Classical Heisenberg spins on the honeycomb lattice, with J₁, J₃, J₄ and J₅

The infinite honeycomb lattice consists of the integer points (x, y) with x − y not divisible by 3, with metric R² = x² + xy + y². Each site has a classical unit vector S in three dimensions, and H = Σ J Sᵢ·Sⱼ, counting each pair once, with couplings labelled by symmetry class.

class | R² | example | pairs per site
1 | 1 | (1,0) to (0,1) | 3/2
3 | 4 | (−1,0) to (1,0) | 3/2
4 | 7 | (−2,0) to (0,1) | 3
5 | 9 | (−2,0) to (1,0) | 3

Bound the ground-state energy per site, E₀, for (J₁, J₃, J₄, J₅) = (10, −2, 1, 1), (−6, 1, 1, −1), (−12, 4, 5, −4) and (10, −4, 3, −2).

Decimal bounds are rounded outwards (lower ones down, upper ones up). The field that saturates the spins is rounded up, and gaps come from the printed bounds.

The Luttinger–Tisza method relaxes |S| = 1 on every site to ⟨|S|²⟩ = 1 on average. The energy is then a quadratic form in Fourier modes, so E₀ ≥ min λ(k), where λ is the lowest eigenvalue of Λ = ½ Σ J e^(ik·r), summed over the separations r from one sublattice to another. Here k·r = ux + vy, and the sublattices are those of (0,1) and (1,0). The nonzero upper entries are
Λ₁₁ = Λ₂₂ = J₅(cos 3u + cos(3u−3v) + cos 3v)
Λ₁₂ = (1/2)J₁(e^(i(u−v)) + e^(iv) + e^(−iu)) + (1/2)J₃(e^(2iu) + e^(−2iv) + e^(i(−2u+2v))) + (1/2)J₄(e^(i(3u−2v)) + e^(i(2u−3v)) + e^(i(u+2v)) + e^(i(−u+3v)) + e^(i(−2u−v)) + e^(i(−3u+v)))

Symmetric points of the zone, with some exact eigenvalues, are:
k₁ = (0°, 0°): (6J₅ − 3J₁ − 3J₃ − 6J₄)/2, (3J₁ + 3J₃ + 6J₄ + 6J₅)/2
k₂ = (120°, 0°): 3J₅ (×2)
k₃ = (120°, 60°): (3J₃ − J₁ − 2J₄ − 2J₅)/2, (J₁ − 3J₃ + 2J₄ − 2J₅)/2

For (10, −2, 1, 1), in terms of each class's mean C = ⟨Sᵢ·Sⱼ⟩, the energy per site is E = 15C₁ − 3C₃ + 3C₄ + 3C₅ ≥ −24. A squared sum of the spins a, b, c, … of a cluster is never negative, and averaging it over the cluster's symmetry images constrains these means. Brackets give the classes of its pairs. Elaborate squares can do better than simple ones, but are listed only where they match the best bound from λ.
On the 4-site cluster a (0,1), b (3,1), c (0,2), d (0,4) [ac in class 1; cd in 3; bc in 4; ab, ad, bd in 5], ⟨|a + b + c + d|²⟩ = 4 + 2C₁ + 2C₃ + 2C₄ + 6C₅, so L₁ = 2 + C₁ + C₃ + C₄ + 3C₅ ≥ 0.
On the 4-site cluster a (−1,0), b (1,0), c (2,0), d (0,1) [bc, bd in 1; ad, cd in a further class 2, with R² = 3; ab in 3; ac in 5], L₂ = ⟨|2b + c + d − a|²⟩ = 7 + 8C₁ − 4C₃ − 2C₅ ≥ 0.
On a (0,−2), b (−2,0), c (1,0), d (0,1) [cd in 1; ab in 3; ac, bd in 4; ad, bc in 5], ⟨|a + b + c + d|²⟩ = 4 + 2C₁ + 2C₃ + 4C₄ + 4C₅, so L₃ = 2 + C₁ + C₃ + 2C₄ + 2C₅ ≥ 0. So E + 111/7 = (9/7)L₁ + (9/7)L₂ + (6/7)L₃ + (18/7)(1 + C₁) ≥ 0.
In floating point, λ = −12, 3, −10 at the symmetric points. The least found is −12.0774, at k = (13.4°, −13.4°). A grid of N steps along each reciprocal period misses at most B(2π/N)²/8, where B sums bounds on Λ's second derivatives in those phases. With B = 100/3, the grids N = 8, 64, 8192 (refined only where needed, in interval arithmetic) have the least λ = −12.0733, −12.0773, −12.0774, and so prove E₀ ≥ −14.7, −12.118, −12.0775, in 0.2 s.
Coplanar spins at azimuth k·r + φ on the site at r (one φ for each sublattice), with k = (13.4°, −13.4°), φ = (0°, −178.8°), all at polar angle 90° (as whenever none is given), have C = (−0.94593, −0.79201, −0.65298, 0.56479) and E ≤ −12.0774. So −12.0775 ≤ E₀ ≤ −12.0774. Relative to the size of the upper bound, the gaps were 99% (bonds), 31% (squares) and 0.00083% (Luttinger–Tisza, all from the grid and rounding). The lower bound used only ⟨|S|²⟩ = 1, so it holds for every mode. The uniform mode has eigenvalue 18, so at magnetization M, E ≥ −12.0775 + 30.0775M², and a field h ≥ 60.16, which adds −hM, saturates the spins.

For (−6, 1, 1, −1), E = −9C₁ + (3/2)C₃ + 3C₄ − 3C₅ ≥ −33/2.
On the sites of L₃, ⟨|a − b + c − d|²⟩ = 4 − 2C₁ − 2C₃ + 4C₄ − 4C₅, so L₄ = 2 − C₁ − C₃ + 2C₄ − 2C₅ ≥ 0.
On a (1,0), b (0,1), c (2,1), d (3,1), e (0,2) [ab, be, cd in 1; ac, ae, ce in 2; bc in 3; ad, de in 4; bd in 5], ⟨|4b + c − 2a − d − 2e|²⟩ = 26 − 34C₁ + 8C₃ + 8C₄ − 8C₅, so L₅ = 13 − 17C₁ + 4C₃ + 4C₄ − 4C₅ ≥ 0. So E + 15/2 = (1/2)L₄ + (1/2)L₅ ≥ 0.
Here λ = −15/2, −3, −5/2 at the symmetric points. The least found is −15/2, at k₁.
Collinear spins with k = (0°, 0°), φ = (0°, 0°) have C = (1, 1, 1, 1) and E = −15/2. So E₀ = −15/2. The gaps were 120% (bonds) and 0 (squares).

For (−12, 4, 5, −4), E = −18C₁ + 6C₃ + 15C₄ − 12C₅ ≥ −51.
On a (0,−1), b (−1,0), c (1,0), d (2,0), e (0,1), f (0,2) [ab, cd, ce, ef in 1; ac, be, cf, de in 2; ae, bc, df in 3; ad, bf in 4; af, bd in 5], ⟨|b + c + f − a − d − e|²⟩ = 6 − 8C₁ + 2C₃ + 4C₄ − 4C₅, so L₆ = 3 − 4C₁ + C₃ + 2C₄ − 2C₅ ≥ 0.
On a (1,−1), b (1,0), c (2,0), d (−1,1), e (0,2) [ab, bc in 1; ac, bd, be, de in 2; ad, ce in 3; ae, cd in 4], L₇ = ⟨|a − b + c + d + e|²⟩ = 5 − 4C₁ + 4C₃ + 4C₄ ≥ 0.
On a (0,−1), b (−1,0), c (1,0), d (2,0), e (0,2) [ab, cd in 1; ac, ce in 2; bc, de in 3; ad, be in 4; ae, bd in 5], ⟨|2b + c + e − a − d|²⟩ = 8 − 6C₁ + 2C₃ + 6C₄ − 6C₅, so L₈ = 4 − 3C₁ + C₃ + 3C₄ − 3C₅ ≥ 0. So E + 79/4 = L₄ + 2L₆ + (3/4)L₇ + 2L₈ ≥ 0.
Here λ = −15, −12, −3 at the symmetric points. The least found is −17.0537, at k = (93°, 0°). With B = 340/3, the grids N = 8, 64, 8192 have the least λ = −17, −17.0216, −17.05365, and so prove E₀ ≥ −25.8, −17.16, −17.0537.
Coplanar spins with k = (93°, 0°), φ = (0°, 0°) have C = (0.298443, −0.329681, −0.296808, 0.437623) and E ≤ −17.0536. So −17.0537 ≤ E₀ ≤ −17.0536. The gaps were 199% (bonds), 16% (squares) and 0.00059% (Luttinger–Tisza, all from the grid and rounding).

For (10, −4, 3, −2), E = 15C₁ − 6C₃ + 9C₄ − 6C₅ ≥ −36.
On (−2,0), (1,0), (0,1) [bc in 1; ac in 4; ab in 5], ⟨|a + b + 2c|²⟩ = 6 + 4C₁ + 4C₄ + 2C₅, so L₉ = 3 + 2C₁ + 2C₄ + C₅ ≥ 0.
On (−1,0), (1,0), (2,0) [bc in 1; ab in 3; ac in 5], ⟨|2b + 3c − a|²⟩ = 14 + 12C₁ − 4C₃ − 6C₅, so L₁₀ = 7 + 6C₁ − 2C₃ − 3C₅ ≥ 0.
On a (1,−1), b (−1,0), c (2,0), d (0,2) [ab, ac in 2; cd in 3; ad, bd in 4; bc in 5], ⟨|a + b − c + d|²⟩ = 4 − 2C₃ + 4C₄ − 2C₅, so L₁₁ = 2 − C₃ + 2C₄ − C₅ ≥ 0. So E + 24 = (3/2)L₉ + (3/2)L₁₀ + 3L₁₁ + 3(1 + C₁) ≥ 0.
Here λ = −24, −6, −12 at the symmetric points. The least found is −24, at k₁.
Collinear spins with k = (0°, 0°), φ = (0°, 180°) have C = (−1, −1, −1, 1) and E = −24. So E₀ = −24. The gaps were 50% (bonds) and 0 (squares).